Density-matrix conditions for a 2×5 ladder in the extended Hubbard model

The 10 sites have one orbital each, and the 13 bonds are 1–2–3–4–5, 6–7–8–9–10, 1–6, 2–7, 3–8, 4–9 and 5–10. The Hamiltonian is H = −t Σ hᵢⱼ + U Σ nᵢ↑nᵢ↓ + V Σ (nᵢ − 1)(nⱼ − 1), where hᵢⱼ = Σσ (c†ᵢσ cⱼσ + h.c.) hops along a bond. Here t = 1, U = 2 and V = 1 on the bonds, so energies are in units of t.

We bound E₀, the lowest energy of this finite lattice model with 10 electrons and any spin, by minimizing ⟨H⟩ under conditions that every two-electron density matrix obeys. The dual solutions are verified in interval arithmetic.

Bounds are rounded outwards (lower ones down, upper ones up). Gaps, gains and their percentages come from the printed numbers.

The one-electron levels are ±2.732, ±2, ±1, ±0.732 and 0 (twice), so 10 free electrons leave an open shell, with two in the two orbitals at 0. The best determinant found gives E₀ ≤ −10.756 and a Lanczos vector of spin 0 over 63,504 determinants gives E₀ ≤ −10.985, a correlation energy of 0.229.

Averaged over spin rotations and the four permutations of the sites that preserve H, the one- and two-electron density matrices have 719 distinct entries, which fix ⟨H⟩ and are tied by ⟨Σnᵢ⟩ = 10 and ⟨c†c(Σnᵢ − 10)⟩ = 0. Condition D asks for ⟨A†A⟩ ≥ 0 for every combination A of products cc, which gives blocks of 55 singlet and 45 triplet pairs. Alone, it lets all 45 electron pairs take the ground state of two electrons with the one-body terms divided by 9, after the products of charges are expanded. That energy is at least −1.0979 for a singlet and −1.0902 for a triplet, so E₀ ≥ 13 + 45×(−1.0979) = −36.4055. This puts 6.47 electrons in one orbital.

Q does the same for c†c†, and G for c†c less a constant, with 100 charge and 100 spin operators. T1 and T2 ask for ⟨A†A + AA†⟩ ≥ 0 with A made of ccc or of c†cc, in which three-electron terms cancel; T2 has 1000 spin-½ and 450 spin-3/2 operators. Symmetry splits the blocks further.

conditions | largest block | seconds | E₀ ≥ | gap/correlation energy
DQ | 18 | 0.5 | −15.464 | 1956%
DG | 26 | 1.4 | −11.223 | 104%
DQG | 26 | 1.5 | −11.213 | 100%
DQG + T1 | 83 | 5.4 | −11.130 | 63%
DQG + T2 terms within a bond | 26 | 1.8 | −11.213 | 100%
DQG + T2 terms on any two sites | 72 | 2.7 | −11.212 | 99%
DQG + T1 + T2 | 252 | 66 | −11.059 | 32%

The optima found violate the missing conditions by these lowest eigenvalues, for A with a unit vector of coefficients over distinct products of spin orbitals.

optimum | Q (singlet, triplet) | G (charge, spin) | T1 (spin ½, 3/2) | T2 (spin ½, 3/2)
D | −3.7, −3.7 | −17, −26 | −3.9, −3.9 | −26, −26
DQ | imposed | −0.91, −0.19 | −0.49, −0.23 | −1.1, −0.33
DG | −0.033, −0.0047 | imposed | −0.036, −0.013 | −0.054, −0.029
DQG | imposed | imposed | −0.023, −0.012 | −0.049, −0.021
DQG + T1 | imposed | imposed | imposed | −0.013, −0.0034

A most violated T2 operator at the DQG optimum has 0.2%, 21.0% and 78.8% of its weight on one, two and three sites. Of the 0.154 that T1 and T2 gain together, T1 alone brings 54% and T2 within bonds 0%. Taking one block out of DQG lowers its unrounded bound by 4.062 for G's charge block, 0.220 for G's spin block, 0.010 for D's singlets and 0.010 for Q's singlets, and by under 0.001 for D's triplets or Q's triplets. Some of the uncertified optimal moments compare with the symmetry-averaged trial state's as follows.

moment | DQ | DQG | all five | trial state
⟨n₁↑n₁↓⟩ | 0.128 | 0.265 | 0.278 | 0.289
⟨n₂↑n₂↓⟩ | 0.123 | 0.310 | 0.311 | 0.321
⟨n₃↑n₃↓⟩ | 0.119 | 0.299 | 0.298 | 0.305
⟨h₁₂⟩ | 0.727 | 0.950 | 0.974 | 0.990
⟨h₁₆⟩ | 0.891 | 1.179 | 1.179 | 1.177
⟨h₂₃⟩ | 0.612 | 0.990 | 0.991 | 0.989
⟨h₂₇⟩ | 0.501 | 0.487 | 0.463 | 0.440
⟨h₃₈⟩ | 0.538 | 0.629 | 0.644 | 0.646
⟨S₁·S₂⟩ | −0.144 | −0.100 | −0.103 | −0.100
⟨S₁·S₆⟩ | −0.198 | −0.173 | −0.154 | −0.146
⟨S₂·S₃⟩ | −0.109 | −0.103 | −0.105 | −0.101
⟨S₂·S₇⟩ | −0.073 | −0.018 | −0.017 | −0.014
natural occupation 4 | 1.407 | 1.755 | 1.753 | 1.752
natural occupation 5 | 1.013 | 1.005 | 1.042 | 1.072
natural occupation 6 | 0.987 | 0.995 | 0.956 | 0.928
natural occupation 7 | 0.593 | 0.245 | 0.248 | 0.248

As the electron number N varies, the first three rungs give these lower bounds.

N | best determinant | trial spin | E₀ ≤ | DQ | DG | DQG | last gap/correlation energy
6 | −8.983 | 0 | −9.374 | −10.954 | −9.574 | −9.571 | 50%
7 | −10.177 | 1/2 | −10.650 | −12.915 | −10.939 | −10.912 | 55%
8 | −10.908 | 0 | −11.533 | −14.341 | −11.769 | −11.751 | 35%
9 | −10.975 | 1/2 | −11.391 | −15.280 | −11.784 | −11.768 | 91%
10 | −10.756 | 0 | −10.985 | −15.464 | −11.223 | −11.213 | 100%
11 | −8.975 | 1/2 | −9.391 | −13.280 | −9.898 | −9.768 | 91%
12 | −6.908 | 0 | −7.533 | −10.341 | −7.905 | −7.751 | 35%